Grand potential of free fermions on the star (3.12.12) lattice at T = 1/2

The infinite star (3.12.12) lattice has sites A to F in each cell (r₁,r₂). The bonds are A–B, A–C, A–F(0,−1), B–C, B–E(−1,0), C–D, D–E, D–F, E–F and their translates, where a bare letter means cell 0. Spinless fermions hop with the one-particle matrix h, whose elements are −1 on every bond, at zero chemical potential. With Boltzmann's constant 1, bound W = −T ln 2 − Ω, where Ω is the grand potential per site.

Bounds are rounded outwards (lower ones down, upper ones up), and the gaps between them come from the printed numbers.

Over h's eigenvalues ε, Ω = ⟨ε⟩/2 − T⟨ln 2cosh(ε/2T)⟩. So W is the mean of g(x) = (1/2) ln cosh(√x) over the spectrum of x = h². As a sum of T ln(1 + x/ν²) over Matsubara frequencies ν, g has derivatives of alternating sign. The largest absolute row sum of h is 3, so x ≤ 9.

Summing the squares in a row of hᵏ gives the diagonal of h²ᵏ.
h²: 3×1² = 3; h⁴: 3² + 6×1² = 15; h⁶: 3×5² + 2² + 10×1² = 89; h⁸: 15² + 2×8² + 4×7² + 4² + 4×2² + 10×1² = 591.

For k = 0, 1, …, the moments mₖ = ⟨xᵏ⟩ begin 1, 3, 15, 89, 591, 4223, 31621, 244065. The means of (9 − x)xᵏ begin 6, 12, 46, 210, 1096, 6386.

A Gauss, Radau or Lobatto rule replaces the spectrum by a few weighted nodes with the same moments up to order K, fixing none, one or both ends of x's range as nodes. The others are the roots of a polynomial that is orthogonal under the weight which vanishes at those ends. The rule integrates a Hermite interpolant of g, whose remainder has one sign, so rules with a node at 0 give lower bounds and the others upper bounds.
K = 1: Lobatto gives (2/3) g(0) + (1/3) g(9), so W ≥ 0.384.
   Gauss gives g(3), so W ≤ 0.535.
K = 2: Radau gives (2/5) g(0) + (3/5) g(5), so W ≥ 0.466.
   Radau gives (6/7) g(2) + (1/7) g(9) ≈ 0.334 + 0.165, so W ≤ 0.499.
K = 3: Lobatto gives (22/69) g(0) + (432/713) g(23/6) + (7/93) g(9) ≈ 0 + 0.3891 + 0.0869, so W ≥ 0.4760.
   Gauss, from the roots of 3x² − 22x + 21, gives 0.63131 g((11 − √58)/3) + 0.36869 g((11 + √58)/3) ≈ 0.1521 + 0.3327, so W ≤ 0.4848.
K = 4: Radau, from the roots of 21x² − 219x + 472, gives (65/236) g(0) + 0.5415 g(3.043) + 0.1831 g(7.385) ≈ 0 + 0.2928 + 0.1857, so W ≥ 0.4785.
   Radau, from the roots of 33x² − 177x + 101, gives 0.4798 g(0.6492) + 0.4652 g(4.714) + (65/1181) g(9) ≈ 0.0707 + 0.3468 + 0.0636, so W ≤ 0.4811.
K = 5: Lobatto, from the roots of 101x² − 873x + 1579, gives 0.2564 g(0) + 0.46397 g(2.5770) + 0.24277 g(6.0665) + 0.03684 g(9) ≈ 0 + 0.22078 + 0.21571 + 0.04254, so W ≥ 0.47903.
   Gauss, from the roots of 65x³ − 768x² + 2122x − 631, gives 0.37336 g(0.33738) + 0.4903 g(3.699) + 0.136317 g(7.77921) ≈ 0.029865 + 0.306746 + 0.143116, so W ≤ 0.47973.
K = 6: Radau, from the roots of 631x³ − 9078x² + 37520x − 42593, gives 0.2358 g(0) + 0.309937 g(1.87484) + 0.346566 g(4.48585) + 0.107685 g(8.02599) ≈ 0 + 0.114485 + 0.249388 + 0.115402, so W ≥ 0.47927.
   Radau, from the roots of 911x³ − 9489x² + 22903x − 4942, gives 0.33751 g(0.23888) + 0.4733072 g(3.304145) + 0.1632164 g(6.873002) + 0.0259683 g(9) ≈ 0.019401 + 0.272297 + 0.157811 + 0.029985, so W ≤ 0.47950.

Gaps are relative to the last row's midpoint, W ≈ 0.479, and some odd K are skipped.
K | W ≥ | W ≤ | gap/W
6 | 0.47927 | 0.47950 | 0.048%
7 | 0.479341 | 0.479411 | 0.015%
8 | 0.479357 | 0.479380 | 0.0048%
10 | 0.4793649 | 0.4793672 | 0.00048%
12 | 0.47936567 | 0.47936590 | 4.8×10⁻⁵%
These rules and 20 exact moments took 0.2 s. The high-temperature series begins 3/4 − 5/8 + 89/90 − 3349/1680 ≈ −0.8796, with growing terms from the second on. At K = 8, knowing only x ≤ 18 gives W ≤ 0.479397, and having no ceiling W ≤ 0.479411, which multiply the gap by 1.7 and 2.3.

Now reverse the hopping's sign on the A–F(0,−1) and D–E bonds.
h²: 3×1² = 3; h⁴: 3² + 6×1² = 15; h⁶: 3×5² + 2² + 10×1² = 89; h⁸: 15² + 2×8² + 4×7² + 10×1² = 559.
The moments become 1, 3, 15, 89, 559, 3583, …, first differing at m₄. With the same K for both models, it takes K = 4 to prove that this lowers Ω, by W ≥ 0.4825 against the old bound, W ≤ 0.4811.